Local energies for the spin-1/2 XXZ model on a graph of six sites and nine bonds

The bonds ⟨ij⟩ are 1–2, 2–3, 2–4, 2–5, 3–4, 3–5, 4–5, 4–6, 5–6. H = Σ J [Δ SᵢᶻSⱼᶻ − SᵢˣSⱼˣ − SᵢʸSⱼʸ], in the sector whose total Sᶻ is N below its maximum. Enclose the lowest eigenvalue E₀ for
  (a) N = 3; J = 16 on 2–3, 8 on 1–2, 2–4, 2–5 and 4 elsewhere; Δ = 1
  (b) N = 3; J = 4 on 3–4, 3–5, 4–6, 5–6 and 16 elsewhere; Δ = 0

Bounds are rounded outwards (lower ones down, upper ones up). Percentages come from the rounded numbers as printed.

(a) No off-diagonal element is positive, so by Perron–Frobenius some ground state is nonnegative and has every symmetry. Up to the site permutation (4 5), and flipping all spins, the amplitudes (with their weights) are ψ₁ on ↓↓↓↑↑↑ (2), ψ₂ on ↓↓↑↓↑↑ (4), ψ₃ on ↓↓↑↑↑↓ (2), ψ₄ on ↓↑↓↓↑↑ (4), ψ₅ on ↓↑↓↑↑↓ (2), ψ₆ on ↓↑↑↓↓↑ (2), ψ₇ on ↓↑↑↓↑↓ (4). The weight w counts the configurations that share an amplitude. H is symmetric for the squared norm Σ wψ², and ⟨H⟩ = Σ wψ(Hψ)/Σ wψ². On the amplitudes, H acts as
  (Hψ)₁ = 3ψ₁ − 4ψ₂ − 8ψ₄
  (Hψ)₂ = −2ψ₁ − 5ψ₂ − 2ψ₃ − 8ψ₄ − 4ψ₆
  (Hψ)₃ = −4ψ₂ − 5ψ₃ − 8ψ₅ − 8ψ₇
  (Hψ)₄ = −4ψ₁ − 8ψ₂ − 9ψ₄ − 2ψ₅ − 2ψ₆ − 4ψ₇
  (Hψ)₅ = −8ψ₃ − 4ψ₄ − 5ψ₅ − 4ψ₆ − 4ψ₇
  (Hψ)₆ = −8ψ₂ − 4ψ₄ − 4ψ₅ − 5ψ₆ − 4ψ₇
  (Hψ)₇ = −4ψ₃ − 4ψ₄ − 2ψ₅ − 2ψ₆ − ψ₇
The row sums are −9, −21, −25, −29, −25, −25, −13, so E₀ ≥ −29 (Gershgorin).

For any positive ψ, the lowest level is a weighted average of the entry-by-entry ratios Hψ/ψ, as the overlap of ψ with that nonnegative ground state shows. So the least ratio is a lower bound (Barta), while ⟨H⟩ is an upper bound. ψ = (3, 5, 5, 6, 6, 6, 3) gives Hψ = (−59, −113, −117, −142, −130, −130, −71), with ratios of about −19.67, −22.6, −23.4, −23.67, −21.67, −21.67, −23.67. The least gives E₀ ≥ −71/3 ≥ −23.6667, and ⟨H⟩ = (−354 − 2260 − 1170 − 3408 − 1560 − 1560 − 852)/(18 + 100 + 50 + 144 + 72 + 72 + 36) = −2791/123 ≤ −22.6910.

ψ = (5, 8, 8, 10, 9, 9, 5) gives Hψ = (−97, −182, −184, −230, −205, −205, −113), with ratios of about −19.4, −22.75, −23, −23, −22.78, −22.78, −22.6. The least gives E₀ ≥ −23, and ⟨H⟩ = (−970 − 5824 − 2944 − 9200 − 3690 − 3690 − 2260)/(50 + 256 + 128 + 400 + 162 + 162 + 100) ≤ −22.7170.

ψ = (36, 66, 68, 83, 76, 75, 42) gives Hψ = (−820, −1502, −1548, −1889, −1724, −1707, −948), with ratios of about −22.78, −22.76, −22.76, −22.76, −22.68, −22.76, −22.57. The least gives E₀ ≥ −205/9 ≥ −22.7778, and ⟨H⟩ = (−59040 − 396528 − 210528 − 627148 − 262048 − 256050 − 159264)/(2592 + 17424 + 9248 + 27556 + 11552 + 11250 + 7056) ≤ −22.7347.

Hence −22.7778 ≤ E₀ ≤ −22.7347, a gap of 0.27% of the trial energy's depth below the best unsymmetrized configuration (at −7). Numerically (uncertified) E₀ ≈ −22.7349, so the lower bound has over 99% of the slack.

(b) Now
  (Hψ)₁ = −4ψ₂ − 16ψ₄
  (Hψ)₂ = −2ψ₁ − 8ψ₂ − 2ψ₃ − 8ψ₄ − 8ψ₆
  (Hψ)₃ = −4ψ₂ − 8ψ₅ − 16ψ₇
  (Hψ)₄ = −8ψ₁ − 8ψ₂ − 8ψ₄ − 2ψ₅ − 2ψ₆ − 8ψ₇
  (Hψ)₅ = −8ψ₃ − 4ψ₄ − 8ψ₆ − 4ψ₇
  (Hψ)₆ = −16ψ₂ − 4ψ₄ − 8ψ₅ − 4ψ₇
  (Hψ)₇ = −8ψ₃ − 8ψ₄ − 2ψ₅ − 2ψ₆ − 8ψ₇
The row sums are −20, −28, −28, −36, −24, −32, −28, so E₀ ≥ −36.

ψ = (4, 5, 5, 6, 5, 6, 5) gives Hψ = (−116, −154, −140, −182, −132, −164, −150), with ratios of about −29, −30.8, −28, −30.33, −26.4, −27.33, −30. The least gives E₀ ≥ −154/5 = −30.8, and ⟨H⟩ = (−928 − 3080 − 1400 − 4368 − 1320 − 1968 − 3000)/(32 + 100 + 50 + 144 + 50 + 72 + 100) = −4016/137 ≤ −29.3138.

ψ = (13, 16, 14, 19, 13, 17, 15) gives Hψ = (−368, −470, −408, −564, −384, −496, −444), with ratios of about −28.31, −29.375, −29.14, −29.68, −29.54, −29.18, −29.6. The least gives E₀ ≥ −564/19 ≥ −29.6843, and ⟨H⟩ = (−9568 − 30080 − 11424 − 42864 − 9984 − 16864 − 26640)/(338 + 1024 + 392 + 1444 + 338 + 578 + 900) ≤ −29.4024.

ψ = (52, 66, 58, 79, 54, 70, 63) gives Hψ = (−1528, −1940, −1704, −2328, −1592, −2056, −1848), with ratios of about −29.38, −29.39, −29.38, −29.47, −29.48, −29.37, −29.33. The least gives E₀ ≥ −796/27 ≥ −29.4815, and ⟨H⟩ = (−158912 − 512160 − 197664 − 735648 − 171936 − 287840 − 465696)/(5408 + 17424 + 6728 + 24964 + 5832 + 9800 + 15876) ≤ −29.4059.

Hence −29.4815 ≤ E₀ ≤ −29.4059, a gap of 0.26% of the trial energy's depth below the best unsymmetrized configuration (at 0). Numerically E₀ ≈ −29.4061, so the lower bound has over 99% of the slack.